Delsarte–Yudin and Cohn–Woo three-point bounds for 39 axes on ℝP⁴ with the Gaussian core exp(−3r²)

N = 39 undirected axes in ℝ⁵ act as classical particles. Two at an angle θ have the distance r = sin θ. The energy E sums exp(−3r²) over all 741 pairs, and E₀ is its minimum.

Bounds are rounded outwards (lower ones down, upper ones up). The percentages that pairs and triples leave or close come from the printed bounds, and shares of the slack are rounded so that they add up.

With t = cos²θ, a pair has f(t) = exp(3t − 3). The zonal polynomials of ℝP⁴ are P₁ = (5t − 1)/4, P₂ = (21t² − 14t + 1)/8, P₃ = (429t³ − 495t² + 135t − 5)/64, P₄ = (2431t⁴ − 4004t³ + 2002t² − 308t + 7)/128, … By the addition theorem, each structure factor S_k = 1 + (2/39) Σ_pairs P_k(t) is a sum of squares. For h = Σ c_k P_k,
E = 760.5 c₀ − 19.5 h(1) + Σ_pairs (f − h) + 19.5 Σ_(k≥1) c_k S_k,
so E₀ ≥ 760.5 c₀ − 19.5 h(1) if h ≤ f and c₁, c₂, … ≥ 0.

Where should h touch f? The uniform moments are ⟨t^j⟩ = 1/5, 3/35, 1/21, 1/33, … If S₁ to S_m vanished, a particle's 38 partners would have Σ t^j = 39⟨t^j⟩ − 1 = 34/5, 82/35, 6/7, 2/11, … up to j = m. Rule m, the Gauss or Radau quadrature for these sums, puts w partners at each root t of a polynomial. As f's derivatives are nonnegative, its Hermite interpolant there is an h ≤ f. Each has c_k ≥ 0, and proves E₀ ≥ 19.5 Σ w f. The last column is the rule's own 1 + Σ w P_(m+1)(t), which no real configuration can make negative. All entries are calculated from the unrounded t and w.
m | polynomial | t (w) | f(t) | lower bound | S_(m+1)
1 | 95t − 17 | 0.179 (38) | 0.08517 | 63.10 | −3.0
2 | t(119t − 41) | 0 (18.26), 0.345 (19.74) | 0.04979, 0.1400 | 71.597 | −0.33
3 | 126t² − 49t + 1 | 0.022 (20.7), 0.367 (17.3) | 0.05312, 0.1498 | 71.985 | 2.5
At m = 4, the rule has a root outside (0, 1). Rule 3 has S₅ = 0.72, S₆ = 0.10, S₇ = 1.9, S₈ = 0.81, S₉ = 0.93, and nothing negative up to k = 16, so by duality those degrees add nothing.

For an explicit h of degree 3, round the nodes to 0.02, 0.02, 0.37, 0.37 (doubled where h is tangent). Calculated unrounded and shown to 6 decimals, f's divided differences are
order 0: 0.052866, 0.052866, 0.151072, 0.151072
order 1: 0.158597, 0.280589, 0.453215
order 2: 0.348547, 0.493219
order 3: 0.413347
h = 0.052866 + 0.158597(t − 0.02) + 0.348547(t − 0.02)² + 0.413347(t − 0.02)²(t − 0.37)
= 0.049772 + 0.150938t + 0.179075t² + 0.413347t³
= 0.114992 + 0.366565 P₁ + 0.24991 P₂ + 0.061665 P₃.
Here f − h = (t − 0.02)²(t − 0.37)² f⁽⁴⁾(ξ)/24 ≥ 0, h(1) = 0.793132 and E₀ ≥ 71.98.

Could real particles follow rule 3? Call its shells A, B. The polynomials ℓ_a = Σ ℓ_ak P_k that are 1 on shell a and 0 on the others are 0.4839 − 2.3143 P₁, 0.5161 + 2.3143 P₁. Sums of their products would be uniform averages, so a pair in shell c, at t, would carry 39 Σ ℓ_ak ℓ_bk P_k(t)/n_k − ℓ_a(1)δ_bc − ℓ_b(1)δ_ac triangles with the other sides a and b, where n_k = 1, 14 counts harmonics. The table uses the unrounded t and ℓ.
ab on c | Gram determinant (best signs) | count
AA on A | 0.942 | 9.467
AB on A | 0.616 | 10.237
BB on A | 0.352 | 7.06
AA on B | 0.616 | 12.253
AB on B | 0.352 | 8.45
BB on B | 0.343 | 7.846
The counts aren't all integers.

For three distinct particles x, y, z let u = x·y, v = x·z, p = y·z − uv and q = (1 − u²)(1 − v²). The zonal polynomials of the azimuths about x become Q₀ = 1, Q₁ = p, Q₂ = (4p² − q)/3, Q₃ = 2p³ − pq, Q₄ = (16p⁴ − 12p²q + q²)/5, Q₅ = (16p⁵ − 16p³q + 3pq²)/3, … Averaged over triples, for i, j of the parity of k, M_k[i, j] = 37⟨u^i v^j Q_k⟩ + ⟨u^(i+j) (1 − u²)^k⟩ is positive semidefinite, by the same addition theorem, and the Gram determinant requires q ≥ p². A semidefinite program adds this up to total degree D, and interval arithmetic verifies its bound.
D | moments | nearest shells t (w) with w > 0.06, uncertified | lower bound | seconds
12 | 33 | 0.02 (20.7), 0.37 (17.3) | no gain | 0.3
16 | 63 | 0.004 (3.8), 0.03 (16.9), 0.21 (0.1), 0.37 (17.2) | 71.988 | 0.5
20 | 107 | 0.03 (21), 0.37 (17) | 71.998 | 3.5
24 | 168 | 0.18 (38) | no gain | 45
At D = 20 and 24 the partners aren't all resolved into sharp shells. Each t is a group's mean, and the rms spread about the means is 0.03 and 0.17.

The best of 1000 numerical descents has, numerically, 7 kinds of site, with t from 0 to 0.507. Its verified energy gives 71.998 ≤ E₀ ≤ 72.139. Random positions average 87.34, so the correlation energy (the amount that the upper bound saves) is 15.20. Pairs alone leave 1.0% of the correlation energy. Triples close 0% of that at D = 12, 1.9% at D = 16, 8.4% at D = 20 and 8.4% at D = 24, leaving 0.93%.

At D = 20 the gain over pairs (uncertified) falls to 79% without M₁, 66% without M₂, 78% without M₃, 83% without M₄ and 93% without M₅. It stays above 95% without any one of q ≥ p² and M₀. These tests don't cover the other constraints. At D = 24, S₁ to S₅ are 0, 0, 0.00085, 2.6, 0.58 in the relaxed optimum (where 0 means under 10⁻⁴) and 0.00025, 0.0021, 0.078, 2.5, 0.49 in the trial. On the trial, the certificate's slack comes from M₂ (35%), M₄ (19%), M₃ (13%), M₆ (13%), penalized triangles (9%) and smaller terms (11%).